Second-order perturbation theory made rigorous: a lower bound on the ²P energy of S¹¹⁺

In S¹¹⁺, N = 5 electrons move around a fixed nucleus of charge Z = 16. In atomic units their nonrelativistic Hamiltonian is H = Σ h_i + Σ 1/r_ij, with h = −½∇² − Z/r and the second sum over the 10 pairs. We bound E, the lowest energy with total spin S = 1/2, orbital angular momentum L = 1 and even parity, in the continuum and not just in a basis set. H conserves those and the z components of S and L, so we fix them all. States and levels of H always mean those of this sector. Working is shown rounded, but the final bounds have been verified in interval arithmetic from the exact integrals. Bounds on E are rounded outwards, and the windows between them come from the printed numbers. Some other working uses unrounded values, so its last digits may not match, and a number printed as zero may only be small.

Shells and pairs
The levels of h are −Z²/2n², which is −128 for the K shell (1s) and −32 for the L shell (2s and 2p). Call everything orthogonal to them external, or X. There h ≥ −Z²/18 = −14.22. The lowest occupation of the shells is K²L³, with a one-electron energy of −(11/8)Z² = −352. Its only ²P term comes from the configuration 1s² 2s 2p². Call it Φ. Here are the hydrogenic pair states ψ, with the mean number of pairs that Φ has in each. The last column is the squared norm of the part of ψ/r₁₂ in which both electrons are external.
pair | number | ⟨r₁₂⟩ | ⟨1/r₁₂⟩ | both external
1s² ¹S | 1 | 0.1367 | 10.00 | 49.0
1s2s ¹S | 1/2 | 0.3857 | 3.709 | 9.31
1s2s ³S | 3/2 | 0.3913 | 3.007 | 0.253
1s2p ¹P° | 1 | 0.3193 | 4.158 | 4.83
1s2p ³P° | 3 | 0.3363 | 3.612 | 1.12
2s² ¹S | 0 | 0.5291 | 2.406 | –
2s2p ¹P° | 3/2 | 0.4204 | 3.062 | 3.28
2s2p ³P° | 1/2 | 0.5566 | 2.125 | 0.408
2p² ¹S | 0 | 0.4270 | 3.469 | –
2p² ³P | 1 | 0.4512 | 2.625 | 0.923
2p² ¹D | 0 | 0.4415 | 2.962 | –
The pairs 2s² ¹S and 2p² ¹S have the same symmetry. The element between them is 0.1180 for r₁₂.

The upper bound
Summed over the pairs, the repulsion is 10.00 + (1/2)·3.709 + (3/2)·3.007 + 4.158 + 3·3.612 + (3/2)·3.062 + (1/2)·2.125 + 2.625 = 39.64, so the hydrogenic state has the energy −312.36. With Z − q in place of Z in its orbitals, it has −(11/8)(Z² − q²) + 2.477(Z − q). That is least at q = 0.901, and gives E ≤ −313.47. Hydrogenic orbitals with the separate charges 15.6 for 1s, 14.5 for 2s and 13.7 for 2p, made orthogonal in order of n, give E ≤ −314.25.

Floors under the other states
Bazley's inequality says that 1/r₁₂ ≥ Π(Π r₁₂ Π)⁻¹Π for any projector Π on pair states. For each pair we may choose Π according to where the other electrons are, since that commutes with everything that acts on the pair. Take Π to project on the KK, KL or LL pair states, whichever makes the number of K electrons 2. The resulting Hamiltonian conserves the occupation of the shells. With two K electrons, each pair within the K and L shells keeps a repulsion of 1/⟨r₁₂⟩. The exception is 2s² ¹S with 2p² ¹S, whose 2 × 2 matrix has to be inverted. That gives them 2.014 and 2.496, with −0.5565 between them. All other pairs keep nothing.

In K²L²X, the K and L electrons must have spin 0 or 1. Of such terms, 1s² 2s² with 1s² 2p² ¹S keeps the least repulsion, 7.314 + 2.593 + 3·2.555 + 2.014 = 19.59 in 1s² 2s², likewise 21.86 in 1s² 2p², and −0.56 between them. The lower eigenvalue of that matrix is 19.46. In the same way, each other occupation that occurs in the sector has a floor under its energy.
occupation | one-electron energy ≥ | lowest term | repulsion kept | floor
K²L²X | −334.22 | 1s² 2s² with 1s² 2p² ¹S | 19.46 | −314.76
K²LX² | −316.44 | 1s² 2s ²S | 12.44 | −304.00
KL⁴ | −256.00 | – | 0 | −256.00
KL³X | −238.22 | – | 0 | −238.22
KL²X² | −220.44 | – | 0 | −220.44
L⁵ | −160.00 | – | 0 | −160.00
L⁴X | −142.22 | – | 0 | −142.22
L³X² | −124.44 | – | 0 | −124.44
Of the remaining occupations that symmetry doesn't rule out, K²X³ has the lowest floor, −291.35.
Φ itself keeps a repulsion of 31.18, for an energy of −320.82. So far, then, E ≥ −320.83.

Treating Φ exactly
We needn't give up any repulsion in Φ. Let μ = ⟨Φ|H|Φ⟩ = −312.36, and let R = (H − μ)Φ be the residual. Divide the states orthogonal to Φ into parts, such that H is at least the operator that equals μ + g_c on part c, and let w_c be the squared norm of R in that part. For a state aΦ + Σ χ_c, completing the square in each χ_c gives
⟨H − μ + x⟩ ≥ x|a|² + Σ [2 Re(a⟨χ_c|R⟩) + (x + g_c)|χ_c|²] ≥ [x − Σ w_c/(x + g_c)]|a|².
So E ≥ μ − x whenever every x + g_c is positive and x ≥ Σ w_c/(x + g_c). This is the Feshbach–Schur, or Löwdin, bound. Each gap g_c is a floor less μ.

Since Φ is an eigenstate of Σ h_i, R is just the part of (Σ 1/r_ij)Φ that is orthogonal to Φ. Its weight in KL²X² is (1/2)·9.31 + (3/2)·0.253 + 4.83 + 3·1.12 = 13.2. Its weight in K²L²X can be estimated from the spherical mean Y(r) of the potential that an outer electron feels from the others. The external part of Y times its orbital has a squared norm of ⟨Y²⟩ less the part within K and L, which is 176.0 − 151.5 = 24.5 for 2s and 198.6 − 176.1 = 22.6 for 2p. That adds up to 69.6 over the outer electrons, and with exchange and the other moves it is 56.2. Its whole squared norm is the variance σ² = 154, and the lowest gap is g = −2.40. Temple's inequality needs a gap g well above zero, and is of no use here. Our inequality with a single part needs x(x − 2.40) = 154, or x = 13.7. But not all of R lies at the lowest floor. With one part for each occupation, x = 9.26:
part | weight w | gap g | w/(x + g)
K²L²X | 56.2 | −2.40 | 8.18
K²LX² | 6.05 | 8.36 | 0.34
KL⁴ | 6.09 | 56.36 | 0.09
KL³X | 21.2 | 74.14 | 0.25
KL²X² | 13.2 | 91.92 | 0.13
L⁵ | 0.0746 | 152.4 | 0.00
L⁴X | 1.93 | 170.1 | 0.01
L³X² | 49.0 | 187.9 | 0.25

Step 1
We can divide a part further by the hydrogenic shell n of its external electrons, counting the continuum as n = ∞. Beyond shell n, each has h ≥ −Z²/2(n + 1)². At each step we try separating the next shell wherever we can, as far as n = 4 for one external electron and n = 3 for two.

Fixing the angular momentum l of a lone external electron fixes the parity of the others and limits their L, which can rule out their lowest term. In each part of K²L²X that isn't yet divided by l, we try separating the l with the most weight among those that would raise the floor.

The Hamiltonian H′ behind the floors discards D = H − H′ ≥ 0, whose mean in Φ is Δ = 39.64 − 31.18 = 8.46. With P = |Φ⟩⟨Φ|, our bound amounts to dropping (1 − P)D(1 − P). If we drop (1 − τP)D(1 − τP) instead, R is multiplied by τ, and Φ loses (1 − τ)²Δ. Writing s = Σ w_c/(x + g_c), the condition becomes x ≥ (1 − τ)²Δ + τ²s, which at the best τ is x ≥ sΔ/(s + Δ).

Of the seven divisions that we try, we list the best two.
try | x falls by
separate n = 3 in K²L²X | 1.49
separate l = 1 in K²L²X | 0.25
use the discarded repulsion | 3.51
So we use the discarded repulsion. Then x = 5.75, with s = 17.96.

Step 2
Of the seven divisions that we try, we list the best three.
try | x falls by
separate n = 3 in K²L²X | 0.72
separate l = 1 in K²L²X | 0.15
separate n = 3 in K²LX² | 0.01
So we separate n = 3 in K²L²X. Then x = 5.03, with:
part | weight w | gap g | w/(x + g)
K²L²X with n = 3 for X | 18.1 | −2.40 | 6.89
K²L²X with n ≥ 4 for X | 38.0 | 3.82 | 4.30

Step 3
The floors don't need any repulsion in Φ. So where Π would put a pair's electron back in the L shell to make K²L³, we can instead project on pairs with that electron in shell n = 3. The largest eigenvalue of r₁₂ is under 13.62/Z with a K partner and 16.81/Z with an L partner, so that shell's floor in K²L²X rises by 16(2/13.62 + 2/16.81) = 4.25. But Φ then keeps only its KK repulsion, so Δ grows to 32.32.

Of the eight divisions that we try, we list the best three.
try | x falls by
separate l = 1 in K²L²X with n = 3 for X | 0.13
separate n = 4 in K²L²X | 0.10
separate l = 1 in K²L²X with n ≥ 4 for X | 0.02
let the n = 3 electron of K²L²X feel the repulsion | −0.97
So we separate l = 1 in K²L²X with n = 3 for X, for which the lowest term is 1s² 2s 2p ³P°. Then x = 4.91, with:
part | weight w | gap g | w/(x + g)
K²L²X with l = 1 and n = 3 for X | 11.8 | −1.60 | 3.57
K²L²X with l ≠ 1 and n = 3 for X | 6.32 | −2.40 | 2.52

Step 4
Of the seven divisions that we try, we list the best three.
try | x falls by
separate n = 4 in K²L²X | 0.12
separate l = 1 in K²L²X with n ≥ 4 for X | 0.03
separate n = 3 in K²LX² | 0.02
let the n = 3 electron of K²L²X feel the repulsion | −1.03
So we separate n = 4 in K²L²X. Then x = 4.79, with:
part | weight w | gap g | w/(x + g)
K²L²X with n = 4 for X | 5.18 | 3.82 | 0.60
K²L²X with n ≥ 5 for X | 32.9 | 6.70 | 2.86

Step 5
Of the seven divisions that we try, we list the best three.
try | x falls by
separate l = 1 in K²L²X with n = 4 for X | 0.00
separate l = 1 in K²L²X with n ≥ 5 for X | 0.01
separate n = 3 in K²LX² | 0.02
let the n = 3 electron of K²L²X feel the repulsion | −0.77
We keep a try only if it lowers x by at least 1.2%, before rounding. Here none does, so we stop.

The proof
Take x = 4.80. The lowest gap of any state is −2.40, so every x + g_c is positive, and Σ w_c/(x + g_c) = 11.805/3.2048 + 6.3180/2.3973 + 5.1788/8.6195 + 32.859/11.499 + 6.0543/13.160 + 6.0915/61.161 + 21.161/78.939 + 13.234/96.717 + 0.074600/157.16 + 1.9257/174.94 + 49.045/192.72 = 11.008. With Δ = 8.461, that makes sΔ/(s + Δ) = 4.784 ≤ x. So E ≥ μ − 4.80, with μ ≥ −312.37.

Result
−317.17 ≤ E ≤ −314.25. The window of 2.92 is 7.4% of the hydrogenic state's repulsion, where Bazley's inequality alone left 6.58.